Weighted Anderson clusters for the spin-3/2 Heisenberg J₁–J₂ chain

Each site n ∈ ℤ has a spin Sₙ of length 3/2 (ħ = 1), and

H = Σₙ [Sₙ·Sₙ₊₁ + 0.5 Sₙ·Sₙ₊₂].

Bound the ground-state energy per site, e, by sharing each coupling among its copies in a finite cluster, equally and then optimally.

Gaps come from the printed, rounded bounds.

If the translates of K add up to H, then e is at least K's lowest level. All bounds are verified and rounded outwards. On S₁S₂S₃, equal shares give

K = (1/2) (S₁·S₂ + S₂·S₃ + S₁·S₃).

For total spin ½, with S₁ + S₂ of length 1 or 2, the matrix is [[−21/8, 0], [0, −21/8]]. The sectors of K begin at −2.625 for total spin ½ (2 multiplets), −1.875 for 3/2 (4), −0.625 for 5/2 (3), 1.125 for 7/2 (2) and 3.375 for 9/2 (1). So e ≥ −2.625.

On S₁…S₄, equal shares give

K = (1/3) (S₁·S₂ + S₂·S₃ + S₃·S₄) + (1/4) (S₁·S₃ + S₂·S₄).

For total spin 0, with S₁ + S₂ of length 0, 1, 2 or 3, the matrix is [[−5/2, −5√3/24, 0, 0], [−5√3/24, −9/4, −√15/15, 0], [0, −√15/15, −7/4, −√35/40], [0, 0, −√35/40, −1]]. The lowest sectors of K begin at −2.7802 for total spin 0 (4 multiplets), −2.628 for 1 (9), −2.128 for 2 (11) and −1.280 for 3 (10). So e ≥ −2.781.

The lowest multiplet has ⟨S₁·S₂⟩ = −3.31, ⟨S₂·S₃⟩ = 2.12 and ⟨S₃·S₄⟩ = −3.31. To first order, moving part of a positive coupling to a copy with a higher mean raises the level. Optimizing and rounding gives

K = 0.25 S₁·S₂ + 0.5 S₂·S₃ + 0.25 S₃·S₄ + 0.25 S₁·S₃ + 0.25 S₂·S₄.

The lowest sectors of K begin at −1.875 for total spin 0, −2.375 for 1, −2.375 for 2 and −1.875 for 3. So e ≥ −2.375.

Matrix-product states of bond dimension χ give e ≤ −2.066 (χ = 2), −2.126 (χ = 4), −2.163 (χ = 8), −2.182 (χ = 16), −2.192 (χ = 32) and −2.193 (χ = 48). The table has each cluster's lower bound with equal shares, that level's total spin, and the bound with optimized shares. A gap is the distance to −2.193 as a fraction of |e| ≈ 2.193.

cluster | states | equal shares | total spin | gap | optimized | gap | time
S₁S₂S₃ | 64 | −2.625 | degenerate | 20% | −2.625 | 20% | 0.01 s
S₁…S₄ | 256 | −2.781 | 0 | 27% | −2.375 | 8.3% | 0.03 s
S₁…S₅ | 1024 | −2.511 | ½ | 15% | −2.299 | 4.8% | 0.1 s
S₁…S₆ | 4096 | −2.480 | 0 | 13% | −2.298 | 4.8% | 0.6 s
S₁…S₇ | 16384 | −2.411 | ½ | 9.9% | −2.257 | 2.9% | 2 s

So −2.257 ≤ e ≤ −2.193. The lower bound comes from the row S₁…S₇, by a separate certificate that is not printed. Optimized, S₁…S₄ already beats the −2.411 of seven spins with equal shares. On S₁…S₆ optimizing gains 0.182. With the rest kept equal, reweighting Sₙ·Sₙ₊₁ alone recovers 91% of the unrounded gain; Sₙ·Sₙ₊₂ alone, 1% (separate gains need not add up).

On S₁…S₇, the rounded shares below, listed from left to right, prove e ≥ −2.280. This cluster's −2.257 in the table above uses the shares before rounding. At the optimum, some state of the lowest level gives all copies of a term one mean. The means are uncertified.

term | copies' means at equal shares | new shares | common mean at the optimum | trial state
Sₙ·Sₙ₊₁ | −2.93, −0.73, −1.83, −1.83, −0.73, −2.93 | 0.06, 0.2, 0.24, 0.24, 0.2, 0.06 | −1.750 | −1.950
Sₙ·Sₙ₊₂ | −0.91, −1.52, −0.95, −1.52, −0.91 | 0.08, 0.09, 0.16, 0.09, 0.08 | −1.014 | −0.488

Periodic rings have the uncertified energies per site −2.2975 for 6 sites (below [−2.257, −2.193]), −2.0990 for 7 (above) and −2.2203 for 8 (inside).

With coupling J on Sₙ·Sₙ₊₂, the cluster S₁…S₄ has these rounded best shares. The upper bounds use χ ≤ 16.

J | equal-share bound | shares of Sₙ·Sₙ₊₁ | Sₙ·Sₙ₊₂ | e ≥ | e ≤
0.25 | −2.575 | 0.25, 0.5, 0.25 | 0.125, 0.125 | −2.4375 | −2.394
0.75 | −3.505 | 0.25, 0.5, 0.25 | 0.375, 0.375 | −3.017 | −2.485
1 | −4.311 | 0.25, 0.5, 0.25 | 0.5, 0.5 | −3.75 | −3.054
1.5 | −6.021 | 0.25, 0.5, 0.25 | 0.75, 0.75 | −5.625 | −4.313